Entropy of multiple bonds with restricted valence on the square lattice

Each edge of the infinite square lattice has a bond order from 0 to 2, and the four orders at a vertex must sum to 4, 5 or 7. All such assignments have weight 1. Bound κ = lim Z^(1/N), where Z sums these weights on a rectangle of N vertices, with the outgoing edges free. The entropy per vertex is ln κ.

Bounds are rounded outwards (lower ones down, upper ones up), and the gaps between them come from the printed numbers.

Let λₙ and μₙ be the growth factors of Z per row on an open strip and on a cylinder, with rows of n vertices. Building Z column by column instead uses a matrix S that is symmetric, because the weights are mirror symmetric. Rayleigh's principle for S, with half of a strip as trial vector, gives κ^(n−m) ≥ λₙ/λₘ for even m < n, and tr Sⁿ gives κⁿ ≤ μₙ for even n (Calkin–Wilf).

Each growth factor is the top eigenvalue of a transfer matrix T, in which a row stands for the n edges that lead to the next. Rows equivalent under spatial symmetry form one class. Entry (i, j) sums the weights of all rows of class j that can follow one of class i. Rows that are forbidden, or that nothing can follow, are left out.

With no vertices a row is one free edge, so λ₀ = 3.
Strip of 1, on 0, 1, 2: T = [1 3 5; 3 5 6; 5 6 5] has the characteristic factor x³ − 11x² − 35x + 1, so λ₁ ≈ 13.573.
Strip of 2, on 00, 01, 02, 11, 12, 22: T = [1 4 4 5 12 9; 2 7 8 6 15 10; 2 8 10 6 14 8; 5 12 12 9 20 12; 6 15 14 10 20 10; 9 20 16 12 20 9] maps (26, 34, 33, 48, 50, 56) to (1638, 2152, 2090, 3038, 3168, 3522), so 3522/56 ≤ λ₂ ≤ 3168/50. Numerically, λ₂ ≈ 63.227.
Cylinder of 2, joined both ways round, on 00, 01, 02, 11, 12, 22: T = [1 2 0 3 4 5; 1 3 3 2 6 3; 0 3 5 1 5 2; 3 4 2 5 6 6; 2 6 5 3 8 2; 5 6 4 6 4 5] maps (18, 19, 16, 29, 26, 31) to (402, 430, 358, 649, 587, 701), so 402/18 ≤ μ₂ ≤ 430/19. Numerically, μ₂ ≈ 22.519.
Strip of 3, on 000, 001, 002, 010, 011, 012, 020, 021, 022, 101, 102, 111, 112, 121, 122, 202, 212, 222: T = [1 4 4 1 6 8 0 2 6 4 8 8 20 5 20 4 12 16; 2 6 6 3 12 14 1 8 14 4 8 10 22 10 28 4 12 18; 2 6 5 4 14 15 3 14 20 4 6 10 19 12 29 2 8 15; 1 6 8 0 2 6 1 4 6 8 20 5 20 5 18 12 16 16; 3 12 14 1 8 14 2 8 13 10 22 10 28 9 28 12 18 20; 4 14 15 3 14 20 3 13 19 10 19 12 29 12 30 8 15 17; 0 2 6 1 4 6 0 2 4 5 20 5 18 4 14 16 16 13; 1 8 14 2 8 13 1 6 9 10 28 9 28 7 21 18 20 16; 3 14 20 3 13 19 2 9 15 12 29 12 30 8 23 15 17 14; 4 8 8 8 20 20 5 20 24 4 8 12 24 16 36 4 12 20; 4 8 6 10 22 19 10 28 29 4 6 12 20 18 35 2 8 16; 8 20 20 5 20 24 5 18 24 12 24 16 36 16 40 12 20 24; 10 22 19 10 28 29 9 28 30 12 20 18 35 20 41 8 16 20; 5 20 24 5 18 24 4 14 16 16 36 16 40 13 32 20 24 20; 10 28 29 9 28 30 7 21 23 18 35 20 41 16 34 16 20 18; 4 8 4 12 24 16 16 36 30 4 4 12 16 20 32 1 5 12; 12 24 16 16 36 30 16 40 34 12 16 20 32 24 40 5 12 17; 16 36 30 16 40 34 13 32 28 20 32 24 40 20 36 12 17 16] maps (15, 20, 20, 17, 25, 27, 15, 23, 26, 27, 26, 35, 37, 35, 40, 25, 39, 44) to (4343, 5872, 5879, 4944, 7257, 7829, 4381, 6795, 7703, 7787, 7641, 10402, 10995, 10395, 11644, 7336, 11411, 12908), so 7787/27 ≤ λ₃ ≤ 10402/35. Numerically, λ₃ ≈ 293.59.
Cylinder of 3, on 000, 001, 002, 011, 012, 022, 111, 112, 122, 222: T = [1 3 0 6 6 6 4 9 12 4; 1 4 3 6 12 6 3 11 12 6; 0 3 4 5 12 6 3 10 12 5; 2 6 5 8 16 10 4 12 16 6; 1 6 6 8 17 9 4 13 14 6; 2 6 6 10 18 11 4 12 13 4; 4 9 9 12 24 12 4 18 18 8; 3 11 10 12 26 12 6 17 20 6; 4 12 12 16 28 13 6 20 16 7; 4 18 15 18 36 12 8 18 21 4] maps (14, 17, 16, 22, 22, 22, 30, 31, 33, 37) to (1404, 1707, 1602, 2200, 2167, 2153, 2977, 3078, 3293, 3693), so 2153/22 ≤ μ₃ ≤ 1707/17. Numerically, μ₃ ≈ 99.343.

Each eigenvalue lies between a Rayleigh quotient and the largest ratio (Tv)ᵢ/vᵢ of a positive vector (Collatz–Wielandt), and what follows uses those enclosures unrounded, or the exact values. The table skips some odd n, takes the best m, and gives the least gap so far in ln κ over the entropy, Δ ≈ 1.54 per vertex.
n | m | κ ≥ | κ ≤ | gap/Δ | time
1 | 0 | 4.5243 | – | – | <0.01 s
2 | 0 | 4.5908 | 4.7455 | 2.2% | <0.01 s
3 | 2 | 4.6433 | – | 1.4% | <0.01 s
4 | 2 | 4.6443 | 4.6477 | 0.048% | <0.01 s
5 | 4 | 4.6451 | – | 0.036% | <0.01 s
6 | 4 | 4.64514 | 4.64526 | 0.0017% | 0.01 s
8 | 6 | 4.6451547 | 4.6451603 | 7.8×10⁻⁵% | 0.09 s
10 | 8 | 4.64515499 | 4.64515530 | 4.3×10⁻⁶% | 1 s
12 | 10 | 4.645154997 | 4.645155016 | 2.7×10⁻⁷% | 14 s

Parity matters here: λ₂/λ₁ = 4.658 exceeds κ and μ₃^(1/3) = 4.631 is below κ. The trial vector may also weight the states 0, 1, 2 along each side of the strip: (5, 7, 7) lifts √(λ₂/λ₀) from 4.5908 to 4.6408, and (2, 3, 3) lifts √(λ₄/λ₂) from 4.644355 to 4.645134.

Altogether 1.5358247402 ≤ ln κ ≤ 1.5358247444. With activities exp(∓0.0002/2) for state 2, μ₁₂ gives κ ≤ 4.644770570 and κ ≤ 4.645539506. By convexity, with κ ≥ 4.645154997, its share ρ of the edges obeys 0.413810 ≤ ρ ≤ 0.413865.